The bottom of a frustrated band on an infinite decorated chain of four sites per cell

The operator cᵢ† puts a particle on site i. H is the sum of h over all shifts of the site numbers by multiples of 4. Enclose the lowest one-particle energy E₀ for
  (a) h = (−c₁†c₃ − c₁†c₄ − c₁†c₅ + c₂†c₄ + c₄†c₆ + c₄†c₇ + h.c.) + 2c₁†c₁ + c₃†c₃ + 2c₄†c₄
  (b) h = (−2c₁†c₃ + c₁†c₄ + 2c₁†c₅ + c₂†c₄ + 2c₄†c₆ − 2c₄†c₇ + h.c.) − c₂†c₂ − c₃†c₃ − c₄†c₄
  (c) h = (c₁†c₃ − c₁†c₄ + c₁†c₅ − c₂†c₄ − c₄†c₆ − c₄†c₇ + h.c.) − c₂†c₂ − c₃†c₃ + 2c₄†c₄
  (d) h = (−c₁†c₃ − 2c₁†c₄ + c₁†c₅ + c₂†c₄ − 2c₄†c₆ − c₄†c₇ + h.c.) − c₂†c₂

Bounds are rounded outwards (lower ones down, upper ones up). Percentages come from the rounded numbers as printed.

(a) For amplitudes that gain a phase z = exp(ik) per cell, H becomes
  [2 − z − z⁻¹, 0, −1, −1]
  [0, 0, 0, 1 + z⁻¹]
  [−1, 0, 1, z⁻¹]
  [−1, 1 + z, z, 2]
Making every hopping negative can only lower E₀, as replacing ψ by |ψ| shows. The least ratio Hψ/ψ of any positive ψ is then a lower bound (Barta). With all hoppings negative and z = 1, (1, 1, 1, 1) goes to (−2, −2, −1, −2), so E₀ ≥ −2.

With the true signs, and x = cos k in [−1, 1], the leading minors of H + 1.5 are
  −2x + 3.5 ≥ 1.5, least at x = 1
  −3x + 5.25 ≥ 2.25, least at x = 1
  −7.5x + 11.625 ≥ 4.125, least at x = 1
  10x² − 25.75x + 16.1875 ≥ 0.4375, least at x = 1
The last is never negative and the others are positive, so by Sylvester's criterion E₀ ≥ −1.5. But det(H + 1.4) = 9.6x² − 21.968x + 11.6416 is −0.7264 at x = 1, so a level lies below −1.4.

Hence −1.5 ≤ E₀ ≤ −1.4, a gap of 3.8% of the upper bound's depth below the spectrum's mean (at 5/4). Numerically (uncertified) E₀ ≈ −1.4664, so the upper bound has 66% of the slack.

(b) Now H(z) is
  [2z + 2z⁻¹, 0, −2, 1]
  [0, −1, 0, 1 + 2z⁻¹]
  [−2, 0, −1, −2z⁻¹]
  [1, 1 + 2z, −2z, −1]
With all hoppings negative and z = 1, (7, 3, 5, 5) goes to (−43, −18, −29, −31), so E₀ ≥ −31/5 = −6.2.

With the true signs, the leading minors of H + 5.8 are
  4x + 5.8 ≥ 1.8, least at x = −1
  19.2x + 27.84 ≥ 8.64, least at x = −1
  92.16x + 114.432 ≥ 22.272, least at x = −1
  −76.8x² + 212.608x + 295.6736 ≥ 6.2656, least at x = −1
So E₀ ≥ −5.8. But det(H + 5.7) = −75.2x² + 192.532x + 260.2311 is −7.5009 at x = −1, so a level lies below −5.7.

Hence −5.8 ≤ E₀ ≤ −5.7, a gap of 2.0% of the upper bound's depth below the spectrum's mean (at −3/4). Numerically E₀ ≈ −5.7560, so the upper bound has 56% of the slack.

(c) Now H(z) is
  [z + z⁻¹, 0, 1, −1]
  [0, −1, 0, −1 − z⁻¹]
  [1, 0, −1, −z⁻¹]
  [−1, −1 − z, −z, 2]
With all hoppings negative and z = 1, (7, 4, 5, 4) goes to (−23, −12, −16, −12), so E₀ ≥ −23/7 ≥ −3.29.

With the true signs, the leading minors of H + 3 are
  2x + 3 ≥ 1, least at x = −1
  4x + 6 ≥ 2, least at x = −1
  8x + 10 ≥ 2, least at x = −1
  −8x² + 22x + 30 ≥ 0, least at x = −1
So E₀ ≥ −3. The determinant reaches 0. The bounds meet, so E₀ = −3.

(d) Now H(z) is
  [z + z⁻¹, 0, −1, −2]
  [0, −1, 0, 1 − 2z⁻¹]
  [−1, 0, 0, −z⁻¹]
  [−2, 1 − 2z, −z, 0]
With all hoppings negative and z = 1, (6, 6, 3, 7) goes to (−29, −27, −13, −33), so E₀ ≥ −29/6 ≥ −4.84.

With the true signs, the leading minors of H + 4.4 are
  2x + 4.4 ≥ 2.4, least at x = −1
  6.8x + 14.96 ≥ 8.16, least at x = −1
  29.92x + 62.424 ≥ 32.504, least at x = −1
  35.2x² + 140.688x + 108.0656 ≥ 2.5776, least at x = −1
So E₀ ≥ −4.4. But det(H + 4.3) = 34.4x² + 129.194x + 89.7831 is −5.0109 at x = −1, so a level lies below −4.3.

Hence −4.4 ≤ E₀ ≤ −4.3, a gap of 2.5% of the upper bound's depth below the spectrum's mean (at −1/4). Numerically E₀ ≈ −4.3678, so the upper bound has 68% of the slack.